Charge transfer with three strictly correlated electrons on 7 sites of a simple cubic lattice

A finite lattice model has three electrons, at most two per site. The sites are A (0,1,0), B (1,1,0), C (0,0,1), D (4,1,0), E (4,0,1), F (5,0,1), G (4,1,1). The softened Coulomb pair energy 200/√(r² + 1) is rounded to w = 141, 115, 100, 63, 60, 58, 49, 47, 46, 39, 38 at squared distances r² = 1, 2, 3, 9, 10, 11, 16, 17, 18, 25, 27. A pair on one site has w = 200. For 0 ≤ x ≤ 0.8 the mean occupations are ρ = A 0.6, B 0.8 − x, C 0.3, D x, E 0.5, F 0.4, G 0.4. A plan is a mixture of configurations (lists of occupied sites) with these means, and V(x) is the least mean repulsion of any plan.

The pair energies are
    A   B   C   D   E   F   G
A 200 141 115  49  46  38  47
B     200 100  63  58  46  60
C         200  46  49  39  47
D             200 115 100 141
E                 200 141 141
F                     200 115
G                         200

Lower bounds. For a potential u on the sites, let c be the least of repulsion minus summed u over the 77 configurations. Averaging over a plan gives V(x) ≥ c + Σ u_i ρ_i(x), a line of slope u_D − u_B. Each u below is optimal at the stated x, and a configuration that attains c is in brackets.
1. At x = 0, u = (38, 59, 0, 23, 36, 14, 36) has c = 245 − 133 = 112 (ABE) and Σuρ = 108 − 36x, so V ≥ 220 − 36x.
2. At x = 0.8, u = (0, 21, 0, 156, 147, 122, 171) has c = 210 − 303 = −93 (ADE) and Σuρ = 207.5 + 135x, so V ≥ 114.5 + 135x.
3. Lines 1 and 2 cross at x ≈ 0.62, where u = (0, 21, 0, 48, 39, 14, 63) has c = 210 − 87 = 123 (ADE) and Σuρ = 67.1 + 27x, so V ≥ 190.1 + 27x.
4. Lines 1 and 3 cross at x ≈ 0.47, where u = (2, 23, 0, 24, 37, 14, 37) has c = 210 − 63 = 147 (ADE) and Σuρ = 58.5 + x, so V ≥ 205.5 + x.
5. Lines 1 and 4 cross at x ≈ 0.39, where u = (38, 59, 0, 24, 37, 14, 37) has c = 245 − 134 = 111 (ABE) and Σuρ = 108.9 − 35x, so V ≥ 219.9 − 35x.
6. Lines 3 and 4 cross at x ≈ 0.59, where u = (0, 21, 0, 24, 39, 14, 39) has c = 210 − 63 = 147 (ADE) and Σuρ = 57.5 + 3x, so V ≥ 204.5 + 3x.

Upper bounds. At both ends, and wherever the highest line changes, a plan attains it:
x = 0: 0.4 ABE + 0.2 AFG + 0.1 BCE + 0.1 BCF + 0.1 BCG + 0.1 BFG costs 0.4·245 + 0.2·200 + 0.1·207 + 0.1·185 + 0.1·207 + 0.1·221 = 220.
Lines 1 and 5, x = 0.1: 0.3 ABE + 0.2 AFG + 0.2 BCE + 0.1 ADF + 0.1 BCG + 0.1 BFG costs 0.3·245 + 0.2·200 + 0.2·207 + 0.1·187 + 0.1·207 + 0.1·221 = 216.4.
Lines 5 and 4, x = 14.4/36 = 0.4: 0.3 ADE + 0.2 AFG + 0.2 BCE + 0.1 ADF + 0.1 BCG + 0.1 BFG costs 0.3·210 + 0.2·200 + 0.2·207 + 0.1·187 + 0.1·207 + 0.1·221 = 205.9.
Lines 4 and 6, x = 1/2 = 0.5: 0.4 ADE + 0.2 AFG + 0.1 BCE + 0.1 BCG + 0.1 BFG + 0.1 CDF costs 0.4·210 + 0.2·200 + 0.1·207 + 0.1·207 + 0.1·221 + 0.1·185 = 206.
Lines 6 and 3, x = 14.4/24 = 0.6: 0.4 ADE + 0.2 AFG + 0.1 BCG + 0.1 BFG + 0.1 CDE + 0.1 CDF costs 0.4·210 + 0.2·200 + 0.1·207 + 0.1·221 + 0.1·210 + 0.1·185 = 206.3.
Lines 3 and 2, x = 75.6/108 = 0.7: 0.4 ADE + 0.2 AFG + 0.1 BFG + 0.1 CDE + 0.1 CDF + 0.1 CDG costs 0.4·210 + 0.2·200 + 0.1·221 + 0.1·210 + 0.1·185 + 0.1·234 = 209.
x = 0.8: 0.4 ADE + 0.2 AFG + 0.1 CDE + 0.1 CDF + 0.1 CDG + 0.1 DFG costs 0.4·210 + 0.2·200 + 0.1·210 + 0.1·185 + 0.1·234 + 0.1·356 = 222.5.
Mixing neighbouring plans attains it in between, so V is exact throughout. Its greatest sag below its end-to-end chord is 15.58, and relative to that the largest gap was 58% with 2 lines, 20% with 3, 1.9% with 4 and 1.2% with 5.

At a kink two potentials are optimal, so their difference stops a combination of counts n from fluctuating:
x | slope | in every optimal plan
0.1 | −36 → −35 | n(DEG) = 1
0.4 | −35 → 1 | n(AB) = 1
0.5 | 1 → 3 | n(EG) − n(AB) = 0
0.6 | 3 → 27 | n(DG) = 1
0.7 | 27 → 135 | n(ABC) = 1
For any bias b between 27 and 135, V(x) − bx is least at x = 0.7.